Sum-rule bounds on the Van Vleck susceptibility of HBP⁻

HBP⁻ is linear, in the order H–B–P along z. It has B–H = 1.21 Å and B–P = 1.68 Å. Ĥ is the Coulomb Hamiltonian of 8 electrons (14 more are frozen) in 8 orbitals: 6σ² 7σ² 2π⁴ of Hartree–Fock (RHF) in aug-cc-pVDZ, and the 4 virtual combinations spanning their coupled response to a magnetic field along x. Its rounded integrals define a finite-basis problem, not the continuum one. Energies are in Eh, with totals counted from E(RHF) = −365.988 Eh. The Fock levels are 6σ −0.400 (46% on H), 7σ −0.197 (75% on P), 2π −0.092 (65% on P), v₁ 0.321, v₂ 0.570, v₃ 0.722 and v₄ 0.753. Percentages are uncertified weights of orbitals on atoms and, below, of vectors in excitations i → a of the RHF determinant (only the largest are listed).

ψ is the lowest of 480 ¹A₁ states (in C₂v). An excited state n, at ω above it, has strength s = |⟨n|L_x|ψ⟩|², with the electrons' angular momentum taken about the centre of nuclear charge. Bound ξ_xx = ½Σs/ω in atomic units, from the sums m_k = Σsωᵏ, which are expectation values in ψ, and a sharp floor under ω. Bounds are rounded outwards. Widths are taken from the printed bounds; other table entries, intermediate steps and diagnostics use unrounded values.

L_x takes ψ into 444 excited ¹B₂ states, as 43% 6σ → v₄, 21% 6σ → v₁ and 20% 7σ → v₁. The lowest (90% 7σ → v₁) has ω ≥ Δ = 0.257. Both ψ and Δ come from an untimed diagonalization, and are then verified. The sums are m₀ = 9.94795, m₁ = 6.03362, m₂ = 4.30789 and m₃ = 3.37849. Putting every ω at Δ gives Unsöld's ξ_xx ≤ ½m₀/Δ = 4.9740/0.257 ≈ 19.4. The mean is a₁ = m₁/m₀ = 0.60652, so by convexity ξ_xx ≥ 4.9740/0.60652 ≈ 8.20. With the variance b₁² = m₂/m₀ − a₁² ≈ 0.06518, the worst case is a 2×2 matrix with elements a₁, b₁ and a* that has one level at Δ. That needs a* = 0.257 + 0.06518/(0.60652 − 0.257) ≈ 0.4435, so ξ_xx ≤ 4.9740/(0.60652 − 0.06518/0.4435) ≈ 10.83. From m₃ the true element is a₂ ≈ 0.5744, and 4.9740/(0.60652 − 0.06518/0.5744) ≈ 10.08 is a lower bound again. In general the sums through m_2k fix k Lanczos steps, and ξ_xx = ½m₀/(a₁ − b₁²/(a₂ − b₂²/…)). As the derivatives of 1/ω alternate in sign, this is too low when cut off after a_k (Gauss), and too high when closed by the a* that puts a pole at Δ (Radau):
k | a_k | b_k | a* | ξ_xx ≥ | ≤ | width/middle
1 | 0.6065 | 0.2553 | 0.4435 | 8.20 | 10.83 | 28%
2 | 0.5744 | 0.2072 | 0.5849 | 10.08 | 10.45 | 3.6%
3 | 0.9321 | 0.4956 | 0.9643 | 10.294 | 10.385 | 0.88%
4 | 1.265 | 0.5122 | 1.129 | 10.356 | 10.377 | 0.20%
5 | 1.564 | 0.5915 | 1.061 | 10.3697 | 10.3742 | 0.043%
6 | 1.550 | 0.7031 | 1.268 | 10.3724 | 10.3737 | 0.013%

The 6 steps take 2 ms. At k = 2, Gauss puts the rounded strengths 4.662 at 0.335 and 5.286 at 0.846, and Radau 2.746 at 0.257, 3.928 at 0.593 and 3.274 at 0.915. The uncertified spectrum's main lines are 2.40 at 0.258 (90% 7σ → v₁), 0.980 at 0.414 (50% 6σ → v₁) and 2.91 at 0.858 (61% 6σ → v₄). Radau's pole at Δ gives 51% of its bound, and the real level 45% of ξ_xx. The upper side has 19% of the unrounded slack.

For comparison, coupled Hartree–Fock with all electrons and all of aug-cc-pVDZ gives ξ_xx = 11.7 (uncertified).

Changing B–P from 1.68 Å, with new orbitals:
B–P | Δ | m₀ | a₁ | b₁ | ξ_xx at k = 1 | at k = 6
1.50 Å | 0.280 | 8.929 | 0.6066 | 0.245 | [7.36, 9.36] | [9.08006, 9.08082]
2.00 Å | 0.217 | 11.23 | 0.5950 | 0.282 | [9.43, 13.74] | [12.8983, 12.9032]
2.30 Å | 0.160 | 10.15 | 0.5769 | 0.318 | [8.80, 15.60] | [13.804, 13.823]
2.70 Å | 0.089 | 6.799 | 0.4742 | 0.276 | [7.16, 16.28] | [11.93, 12.11]

So ξ_xx is higher at 2.30 Å than at any other value shown.